An entropy bound for a polygonal well

(a) A particle in the plane has H = −∇² + N (ħ²/2m = 1), where N = max[3y, −2x − 2y, x − y, 3x]. Enclose its lowest energy E₀.
(b) As in (a), with N = max[−2x − 2y, 3x − y, 3x, 3y].
(c) As in (a), with N = max[−2x − 2y, 6x − y, 3y].

Bounds are rounded outwards (lower ones down, upper ones up). Percentage gaps come from the rounded numbers as printed.

(a) Cut the polygon N ≤ 1 into triangles from the origin. The polygon's sides are
  3y = 1 from (1/3, 1/3) to (−5/6, 1/3): area 7/36, |∇N|² = 9
  −2x − 2y = 1 from (−5/6, 1/3) to (1/4, −3/4): area 13/48, |∇N|² = 8
  x − y = 1 from (1/4, −3/4) to (1/3, −2/3): area 1/24, |∇N|² = 2
  3x = 1 from (1/3, −2/3) to (1/3, 1/3): area 1/6, |∇N|² = 9
So its area is A = 7/36 + 13/48 + 1/24 + 1/6 = 97/144, and |∇N|² has the mean μ = (7/4 + 13/6 + 1/12 + 3/2)/(97/144) = 792/97.

The logarithmic Sobolev inequality and Gibbs's principle give βE₀ ≥ 2 + ln(πβ/Z) for every β > 0, where Z = ∫exp(−βN) = 2A/β². The best β makes the right side 3. The logarithmic Sobolev bound is E₀ ≥ 3(π/(2eA))^(1/3) = 3(72π/(97e))^(1/3) > 2.85.

The state exp(−aN²/2) has the energy μa + √(π/(4a)). The best width of the trial state gives E₀ ≤ 3(πμ/16)^(1/3) = 3(99π/194)^(1/3) < 3.52.

So 2.85 ≤ E₀ ≤ 3.52, a gap of 19% of the upper bound. A grid gives about 3.04 (uncertified).

(b) The polygon's sides are
  −2x − 2y = 1 from (−5/6, 1/3) to (1/8, −5/8): area 23/96, |∇N|² = 8
  3x − y = 1 from (1/8, −5/8) to (1/3, 0): area 5/48, |∇N|² = 10
  3x = 1 from (1/3, 0) to (1/3, 1/3): area 1/18, |∇N|² = 9
  3y = 1 from (1/3, 1/3) to (−5/6, 1/3): area 7/36, |∇N|² = 9
So its area is A = 23/96 + 5/48 + 1/18 + 7/36 = 19/32, and |∇N|² has the mean μ = (23/12 + 25/24 + 1/2 + 7/4)/(19/32) = 500/57.

The logarithmic Sobolev bound is E₀ ≥ 3(π/(2eA))^(1/3) = 3(16π/(19e))^(1/3) > 2.97.

The best width of the trial state gives E₀ ≤ 3(πμ/16)^(1/3) = 3(125π/228)^(1/3) < 3.60.

So 2.97 ≤ E₀ ≤ 3.60, a gap of 18% of the upper bound. A grid gives about 3.14 (uncertified).

(c) The polygon's sides are
  −2x − 2y = 1 from (−5/6, 1/3) to (1/14, −4/7): area 19/84, |∇N|² = 8
  6x − y = 1 from (1/14, −4/7) to (2/9, 1/3): area 19/252, |∇N|² = 37
  3y = 1 from (2/9, 1/3) to (−5/6, 1/3): area 19/108, |∇N|² = 9
So its area is A = 19/84 + 19/252 + 19/108 = 361/756, and |∇N|² has the mean μ = (38/21 + 703/252 + 19/12)/(361/756) = 246/19.

The logarithmic Sobolev bound is E₀ ≥ 3(π/(2eA))^(1/3) = 3(378π/(361e))^(1/3) > 3.19.

The best width of the trial state gives E₀ ≤ 3(πμ/16)^(1/3) = 3(123π/152)^(1/3) < 4.10.

So 3.19 ≤ E₀ ≤ 4.10, a gap of 22% of the upper bound. A grid gives about 3.43 (uncertified).